Quantum Max Cut on a graph with 7 vertices and 9 edges

On 7 qubits, hᵢⱼ = (1 − SWAPᵢⱼ)/2 projects on a singlet. Bound the top eigenvalue λ of Σ hᵢⱼ over the 9 edges 1–2, 2–3, 2–7, 3–4, 4–5, 4–6, 4–7, 5–6, 6–7.

Bounds are rounded outwards (lower ones down, upper ones up). Percentages come from the printed bounds, and the share of λ that the matching achieves is rounded down.

Any state's score bounds λ from below. A maximum cut, {1,3,5,7} | {2,4,6}, misses 4–6, and scores 8/2 as a product state. Singlets on the matching 2–7, 3–4, 5–6 leave 1/4 on the other edges, and score 3 + 6/4 = 4.5.

From above, a star of d edges has Σh ≤ (d+1)/2, so the positive parts of 2⟨h⟩ − 1 form a fractional matching. Its dual, yᵢ + yⱼ ≥ 1 with y = 1 on {2,4,6} (0 elsewhere), gives λ ≤ (9 + 3)/2 = 6.

Squares of Hermitian operators are nonnegative, and expand by h² = h and {hᵢⱼ, hᵢₖ} = (hᵢⱼ + hᵢₖ − hⱼₖ)/2.
  (2 − (h₁₂ + h₂₃ + h₂₇))² = 4 − 2(h₁₂ + h₂₃ + h₂₇) − 0.5(h₁₃ + h₁₇ + h₃₇), weight 93
  (7 − 4h₃₄ − 3(h₄₅ + h₄₇) − h₄₆)² = 49 − 26h₃₄ − 21(h₄₅ + h₄₇) − 8h₄₆ − 6(h₃₅ + h₃₇) − 2h₃₆ − 1.5(h₅₆ + h₆₇) − 4.5h₅₇, weight 7
  (5 − 2h₄₆ − 3(h₅₆ + h₆₇))² = 25 − 10h₄₆ − 13.5(h₅₆ + h₆₇) − 3(h₄₅ + h₄₇) − 4.5h₅₇, weight 13
The weighted sum is ≥ 0, with constant 93×4 + 7×49 + 13×25 = 1040. Dropping non-edges, each coefficient of −h should reach 186:
  1–2: 93×2 = 186
  2–3: 93×2 = 186
  2–7: 93×2 = 186
  3–4: 7×26 = 182, short by 4
  4–5: 7×21 + 13×3 = 186
  4–6: 7×8 + 13×10 = 186
  4–7: 7×21 + 13×3 = 186
  5–6: 7×1.5 + 13×13.5 = 186
  6–7: 7×1.5 + 13×13.5 = 186
Since h ≤ 1, λ ≤ (1040 + 4)/186 < 5.6130.

Diagonalization certifies 5.38777 ≤ λ ≤ 5.38778. Measured from the lower end, the stars are 11% off and these squares 4.2%. At level k of a hierarchy, a semidefinite program finds the best sum of squares of degree-k polynomials in Paulis or swaps:
  Pauli level 1 (21 moments): λ ≤ 7.5001, 39% off
  swap level 1 (126 moments): λ ≤ 5.4105, 0.42% off
  Pauli level 2 (126 moments): λ ≤ 5.3918, 0.075% off
  swap level 2 (231 moments, 2 s): λ ≤ 5.38778, <0.001% off

Uncertified ⟨h⟩ at swap level 1 (in brackets, the top eigenstate): 0.70 (0.70) on 1–2, 0.66 (0.65) on 2–3, 0.59 (0.58) on 2–7, 0.72 (0.71) on 3–4, 0.59 (0.57) on 4–5, 0.07 (0.06) on 4–6, 0.62 (0.65) on 4–7, 0.80 (0.83) on 5–6, 0.67 (0.64) on 6–7.

Total spin 7/2 scores 0. For each lower total spin S, the top eigenvalue, and its bound from swap level 1 with ⟨hS²⟩ = S(S+1)⟨h⟩ imposed:
  S = 5/2, irrep [6,1], dimension 7 − 1 = 6: x/2 ≈ 2.688, where x⁴ − 12x³ + 48x² − 72x + 29 = 0; bound 2.689
  S = 3/2, irrep [5,2], dimension 21 − 7 = 14: 4.507; bound 4.541
  S = 1/2, irrep [4,3], dimension 35 − 21 = 14: 5.388; bound 5.410
Only S = 1/2 has a bound reaching λ.

By the printed squares alone, the matching achieves 4.5/5.6130 ≥ 80.1% of λ.